Borromean windows of AAAAB and its parts, in Yukawa wells

Particles move in the three-dimensional continuum at zero total momentum, with H = Σkᵢpᵢ² + gΣxᵢⱼ v(rᵢⱼ), p = −i∇ and v(r) = −exp(−r)/r. Here k = ħ²/2m is 1 for A and 1 for B, and x is 0.5 for AA and 1 for AB. Like particles are bosons. For AAA, AAB, AAAA, AAAB and AAAAB, numbered as written, bound the critical g above which H has negative spectrum. Which can be bound while none of their parts is?

Bounds are rounded outwards (lower ones down, upper ones up), which can only narrow a proved window. The table's ratios come from the printed bounds, and are also rounded outwards.

Counting nodes at zero energy shows that p² + gv first binds at g₀ ∈ [1.6798, 1.6799]. So a pair binds at g₀(kᵢ + kⱼ)/x, which is in [6.719, 6.720] for AA and [3.359, 3.360] for AB.
If the kinetic energy T is at least Σaᵢⱼpᵢⱼ², with each pᵢⱼ conjugate to rᵢⱼ, then H ≥ 0 for g ≤ g₀ min(a/x). The naive shares (kᵢ + kⱼ)/(number of bodies − 1) drop each pair's overall motion, and Hall and Post's (kᵢ + kⱼ)(mᵢ + mⱼ)/Σm do not. Better still, take a simplex with squared edges Dᵢⱼ, put (Dⱼₗ − Dᵢₗ)/2Dᵢⱼ of each spectator's pₗ into pᵢⱼ, match T whenever pᵢ = −pⱼ and the rest vanish, and tune D until a is nearly proportional to x. Shares and their equations are exact rationals, used unrounded, and decimals of a/x are rounded down. In the other direction, a trial state has negative energy above g = ⟨T⟩/⟨−Σxv⟩.

AAA. For AA, the naive a/x = 2 gives 3.359, and Hall and Post's 8/3 gives 4.479. A Gaussian with ⟨r²⟩ ≈ 4.05 has ⟨T⟩ ≤ 2.224 and ⟨Σxv⟩ ≤ −0.3076, so its energy is negative from g = 7.231.

AAB. For AA and AB, the naive a/x = (2, 1) gives 1.679, and Hall and Post's (8/3, 4/3) gives 2.239. Edges D₁₂ = 26 and D₁₃ = 21 give p₁₂ = (p₁ − p₂)/2 and p₁₃ = (p₁ − p₃)/2 − (5/42)p₂. Matching needs
a₁₂ + (338/441) a₁₃ = 2
(1/4) a₁₂ + (505/441) a₁₃ = 2
so T = (668/841) p₁₂² + (1323/841) (p₁₃² + p₂₃²). Now a/x ≥ (1.588, 1.573), and nothing binds up to 2.642. A Gaussian with ⟨r²⟩ ≈ (4.82, 3.91) has ⟨T⟩ ≤ 2.184 and ⟨Σxv⟩ ≤ −0.5109, so its energy is negative from g = 4.275.

AAAA. For AA, the naive a/x = 4/3 gives 2.239, and Hall and Post's 2 gives 3.359. A Gaussian with ⟨r²⟩ ≈ 4.05 has ⟨T⟩ ≤ 3.336 and ⟨Σxv⟩ ≤ −0.6152, so its energy is negative from g = 5.423.

AAAB. For AA and AB, the naive a/x = (4/3, 2/3) gives 1.119, and Hall and Post's (2, 1) gives 1.679. Edges D₁₂ = 5 and D₁₄ = 4 give p₁₂ = (p₁ − p₂)/2 and p₁₄ = (p₁ − p₄)/2 − (1/8)(p₂ + p₃). Matching needs
(3/2) a₁₂ + (25/32) a₁₄ = 2
(1/2) a₁₂ + (41/32) a₁₄ = 2
so T = (32/49) (p₁₂² + p₁₃² + p₂₃²) + (64/49) (p₁₄² + p₂₄² + p₃₄²). Now a/x ≥ (64/49, 64/49), and nothing binds up to 2.194. A Gaussian with ⟨r²⟩ ≈ (4.72, 3.80) has ⟨T⟩ ≤ 3.253 and ⟨Σxv⟩ ≤ −0.9180, so its energy is negative from g = 3.544.

AAAAB. For AA and AB, the naive a/x = (1, 1/2) gives 0.839, and Hall and Post's (8/5, 4/5) gives 1.343. Edges D₁₂ = 44 and D₁₅ = 35 give p₁₂ = (p₁ − p₂)/2 and p₁₅ = (p₁ − p₅)/2 − (9/70)(p₂ + p₃ + p₄). Matching needs
2 a₁₂ + 0.7902 a₁₅ ≈ 2
(3/4) a₁₂ + 1.4139 a₁₅ ≈ 2
so T ≈ 0.5581 (p₁₂² + p₁₃² + p₁₄² + p₂₃² + p₂₄² + p₃₄²) + 1.119 (p₁₅² + p₂₅² + p₃₅² + p₄₅²). Now a/x ≥ (1.116, 1.118), and nothing binds up to 1.874. A Gaussian with ⟨r²⟩ ≈ (4.64, 3.72) has ⟨T⟩ ≤ 4.327 and ⟨Σxv⟩ ≤ −1.426, so its energy is negative from g = 3.035.

Sums of correlated Gaussians (their number and time in brackets) give upper bounds. The last column is the critical g relative to the g at which one of the cluster's pairs first binds, so it is at most 1.
cluster | critical g ≥ | ≤, small basis | ≤, large basis | ratio
AAA | 4.479 | 5.463 (8, 0.2 s) | 5.440 (32, 3.0 s) | [0.666, 0.810]
AAB | 2.642 | 3.176 (8, 0.1 s) | 3.129 (32, 1.1 s) | [0.786, 0.932]
AAAA | 3.359 | 4.418 (6, 0.8 s) | 4.393 (28, 19 s) | [0.499, 0.654]
AAAB | 2.194 | 2.853 (6, 0.3 s) | 2.804 (28, 4.7 s) | [0.652, 0.835]
AAAAB | 1.874 | 2.535 (6, 2.3 s) | 2.506 (28, 40 s) | [0.557, 0.747]
AAA is bound with no bound part for 5.440 < g ≤ 6.719. AAB is bound with no bound part for 3.129 < g ≤ 3.359. AAAA is bound with no bound part for 4.393 < g ≤ 4.479. AAAB has negative spectrum before any pair does, but AAB is only excluded up to 2.642, so which of them binds first is undecided. AAAAB has negative spectrum before any pair does, but AAAB is only excluded up to 2.194, so which of them binds first is undecided.